How a potential on C5 polarizes the rest of 1H-azepine

1H-Azepine, C₆H₇N, is the planar ring NH–CH–CH–CH–CH–CH–CH, numbered 1 to 7 in that order. The ring atoms lie on a circle in the yz plane, with z pointing from its centre to N1 and numbers increasing from +z towards +y, and outside bonds are radial. Its bonds, and their symmetric copies, are N1–C2 = 1.39, C2–C3 = 1.35, C3–C4 = 1.48, C4–C5 = 1.35, N–H = 1.01 and C–H = 1.09 Å. Ĥ is the Coulomb Hamiltonian of 8 π electrons (42 more are frozen) in 7 orbitals: π₁² π₂² π₃² π₄² of Hartree–Fock (RHF) in cc-pVDZ, and the 3 virtual π combinations closest to the STO-3G space. Its rounded integrals define a finite-basis problem, not the continuum one. Energies are in Eh, with totals counted from E(RHF) = −285.686 Eh. The Fock levels are π₁ −0.548 (53% on N1), π₂ −0.412 (32% each on C4 and C5), π₃ −0.385 (26% each on C3 and C6), π₄ −0.237 (20% on N1), π₅ 0.181 (21% each on C2 and C7), π₆ 0.365 (25% each on C2 and C7) and π₇ 0.421 (29% each on C4 and C5). Percentages are uncertified weights of orbitals on atoms and, below, of vectors in excitations i → a of the RHF determinant (only the largest are listed).

ψ is the lowest of 254 ¹A₁ states (in C₂v), with energy E₀. Let O_b be the number of π electrons on atom b, in Löwdin-orthogonalized projections of the valence STO-3G functions. Adding −εO_a to Ĥ, where a is C5, changes ⟨O_b⟩ by εR_b to first order. Bound R_b, first when b is C6. Bounds are rounded outwards. Widths are taken from the printed bounds; other table entries, intermediate steps and diagnostics use unrounded values.

As an exception, the self-response's ratio to the uncoupled one comes from the printed numbers. Its range is rounded outwards.

R_b = 2⟨f|K⁻¹|g⟩, where K = Ĥ − E₀, and f and g are the parts of O_aψ and O_bψ orthogonal to ψ. An untimed diagonalization, then verified, supplies ψ and the gap in K ⪰ Δ for each symmetry in which f has a part:
symmetry | states | lowest state | Δ | f consists of | ‖f‖ | ‖g‖ | ⟨f, g⟩
¹A₁ | 253 | 65% π₄² → π₅² | 0.278 | 34% π₃ → π₇ and 25% π₂ → π₆ | 0.1619 | 0.4037 | −0.0179
¹B₂ | 236 | 90% π₄ → π₅ | 0.214 | 42% π₂ → π₇ and 22% π₂ → π₅ | 0.5524 | 0.4215 | −0.0267

For any x and y, with residuals r = f − Kx and s = g − Ky, J = ⟨f, y⟩ + ⟨x, s⟩ is off by ⟨r|K⁻¹|s⟩. As ‖2K⁻¹ − 1/Δ‖ ≤ 1/Δ, R_b lies in 2J + (⟨r, s⟩ ± ‖r‖‖s‖)/Δ, summed over symmetries (Barnsley–Robinson). With x = y = 0 this is (−0.01791 ± 0.1619×0.4037)/0.278 + (−0.02668 ± 0.5524×0.4215)/0.214 ≈ [−1.52, 1.14]. Taking x = f/ω, with f's mean excitation energy ω = 0.558 and 0.525, and y likewise, gives −0.1387 + (0.0002445 ± 0.02582×0.07182)/0.278 + (−0.01162 ± 0.1337×0.1215)/0.214 ≈ [−0.28, −0.10]. Later rows make J stationary in larger spaces: the span of O_cψ over all atoms c, or excitations of the determinant. Widths are relative to the uncertified R_b = −0.225.
x and y | dimension | ms | 2J | centre shift | ± | R_b | relative width | R_a
x = y = 0 | 0 | 0.7 | 0 | −0.189 | 1.323 | [−1.52, 1.14] | 1180% | [0.00, 3.04]
x ∝ f, y ∝ g | 2 | 0.9 | −0.139 | −0.053 | 0.083 | [−0.28, −0.10] | 80% | [1.25, 1.43]
span of all O_cψ | 6 | 1 | −0.134 | −0.057 | 0.072 | [−0.27, −0.11] | 71% | [1.26, 1.42]
singles | 12 | 1 | −0.218 | −0.014 | 0.541 | [−0.78, 0.31] | 484% | [1.14, 2.32]
up to doubles | 90 | 1 | −0.226 | −0.007 | 0.469 | [−0.71, 0.24] | 422% | [1.17, 2.25]
up to triples | 254 | 2 | −0.2266 | 0.0045 | 0.0301 | [−0.253, −0.191] | 28% | [1.363, 1.417]
up to quadruples | 419 | 2 | −0.226 | 0.003 | 0.0161 | [−0.240, −0.206] | 15% | [1.365, 1.403]
up to quintuples | 479 | 3 | −0.225457 | 0.000044 | 0.000067 | [−0.22549, −0.22534] | 0.067% | [1.369120, 1.369148]

Pooling the symmetries, with one gap and total norms, would make the doubles' interval 1.2 times as wide. The 6 vectors made from the correlated ψ give an interval 5.9 times narrower than the 90 excitations of the determinant.

For all atoms, beside the uncertified sum over uncoupled RHF orbitals:
b | bonds from C5 | ⟨f, g⟩ | uncoupled | x ∝ f, y ∝ g | span of all O_cψ | up to quintuples | first of all the trial spaces to fix the sign
C5 | 0 | 0.3313 | 1.518 | [1.25, 1.43] | [1.26, 1.42] | [1.369120, 1.369148] | x ∝ f, y ∝ g
C4 | 1 | −0.2789 | −1.339 | [−1.24, −1.06] | [−1.23, −1.07] | [−1.176196, −1.176168] | x ∝ f, y ∝ g
C6 | 1 | −0.0446 | −0.047 | [−0.28, −0.10] | [−0.27, −0.11] | [−0.22549, −0.22534] | x ∝ f, y ∝ g
C3 | 2 | 0.0088 | 0.037 | [0.04, 0.21] | [0.05, 0.20] | [0.15955, 0.15970] | x ∝ f, y ∝ g
C7 | 2 | 0.0070 | 0.036 | [0.02, 0.17] | [0.03, 0.16] | [0.11877, 0.11895] | x ∝ f, y ∝ g
N1 | 3 | −0.0016 | −0.014 | [−0.020, −0.001] | [−0.017, −0.005] | [−0.01049, −0.01038] | x ∝ f, y ∝ g
C2 | 3 | −0.0219 | −0.192 | [−0.28, −0.13] | [−0.28, −0.15] | [−0.23569, −0.23551] | x ∝ f, y ∝ g

The signs provably alternate with the number of bonds. By the best bounds on R_a, the self-response is 0.90 to 0.91 times the uncoupled one.